A particle in a wavy disc with the harmonics 1 and 3

A hard wall follows (1.25ρ cos t, ρ sin t), with ρ = 1 + 0.2 cos t + 0.05 cos 3t. Bound the lowest eigenvalue λ of the continuum −∇² inside.

Bounds, including those on the sums u and v, are rounded outwards (lower ones down, upper ones up). Percentages come from the printed bounds.

The area is 1.2765625π, so Faber–Krahn gives λ ≥ 4.530. In polar coordinates, these two sums solve −∇²ψ = k²ψ exactly, for k = 2.14 and 2.19:

u = J₀(2.14r) + 0.41 J₁(2.14r) cos θ + 0.36 J₂(2.14r) cos 2θ + 0.38 J₃(2.14r) cos 3θ
v = J₀(2.19r) + 0.45 J₁(2.19r) cos θ + 0.31 J₂(2.19r) cos 2θ + 0.38 J₃(2.19r) cos 3θ

Along the part of the wall that symmetry doesn't repeat, with each term rounded to four decimals and left out if that gives zero:

t | r, θ | u on the wall | v on the wall
0° | 1.563, 0.0° | −0.3536 + 0.0831 + 0.1709 + 0.1388 = 0.0392 | −0.3681 + 0.0765 + 0.1449 + 0.1430 = −0.0037
15° | 1.517, 12.1° | −0.3319 + 0.0972 + 0.1581 + 0.1073 = 0.0307 | −0.3491 + 0.0930 + 0.1347 + 0.1109 = −0.0105
30° | 1.399, 24.8° | −0.2579 + 0.1271 + 0.1134 + 0.0315 = 0.0141 | −0.2809 + 0.1287 + 0.0978 + 0.0328 = −0.0216
45° | 1.252, 38.7° | −0.1332 + 0.1434 + 0.0369 − 0.0416 = 0.0055 | −0.1607 + 0.1506 + 0.0322 − 0.0436 = −0.0215
60° | 1.121, 54.2° | 0.0026 + 0.1248 − 0.0489 − 0.0718 = 0.0067 | −0.0262 + 0.1337 − 0.0429 − 0.0755 = −0.0109
75° | 1.035, 71.5° | 0.1016 + 0.0721 − 0.1144 − 0.0517 = 0.0076 | 0.0732 + 0.0780 − 0.1010 − 0.0546 = −0.0044
90° | 1.000, 90.0° | 0.1440 − 0.1379 = 0.0061 | 0.1159 − 0.1219 = −0.0060
105° | 1.002, 108.5° | 0.1416 − 0.0734 − 0.1103 + 0.0479 = 0.0058 | 0.1135 − 0.0796 − 0.0975 + 0.0506 = −0.0130
120° | 1.015, 125.8° | 0.1264 − 0.1343 − 0.0442 + 0.0570 = 0.0049 | 0.0982 − 0.1456 − 0.0390 + 0.0602 = −0.0262
135° | 1.012, 141.3° | 0.1297 − 0.1795 + 0.0307 + 0.0260 = 0.0069 | 0.1015 − 0.1945 + 0.0271 + 0.0275 = −0.0384
150° | 0.986, 155.2° | 0.1610 − 0.2111 + 0.0879 − 0.0150 = 0.0228 | 0.1332 − 0.2294 + 0.0778 − 0.0159 = −0.0343
165° | 0.953, 167.9° | 0.2017 − 0.2301 + 0.1187 − 0.0414 = 0.0489 | 0.1744 − 0.2507 + 0.1051 − 0.0438 = −0.0150
180° | 0.938, 180.0° | 0.2203 − 0.2363 + 0.1275 − 0.0494 = 0.0621 | 0.1934 − 0.2577 + 0.1130 − 0.0523 = −0.0036

A fine grid with a bound on the second derivative proves u ≥ 0.0046 and v ≤ −0.0035 on the whole wall. As v(0) = 1, a nodal domain of v lies inside, so λ ≤ 2.19² = 4.7961. If u were negative somewhere inside, that nodal domain would have the level 2.14², and so by Faber–Krahn an area of at least 1.262π. For r ≤ 0.15, |Jₘ(x)| ≤ (x/2)ᵐ/m! gives u ≥ J₀(0.321) − 0.071 > 0. The remaining area 1.2540625π is too small. So u is positive, and by Barta λ ≥ 2.14² = 4.5796. Linear programs for the coefficients, which must leave a margin for the gaps in the grid, give:

highest order | lower | upper | gap/upper | time
0 | 2.36 | 6.59 | 64% | 0.2 s
1 | 3.45 | 5.79 | 40% | 0.2 s
2 | 4.17 | 5.28 | 21% | 0.3 s
4 | 4.654 | 4.712 | 1.2% | 0.4 s
7 | 4.673 | 4.693 | 0.43% | 0.7 s
11 | 4.6809 | 4.6855 | 0.098% | 1.2 s
17 | 4.6822 | 4.6842 | 0.043% | 1.3 s

The best lower bound, 4.6822, beats Faber–Krahn by 3.4%.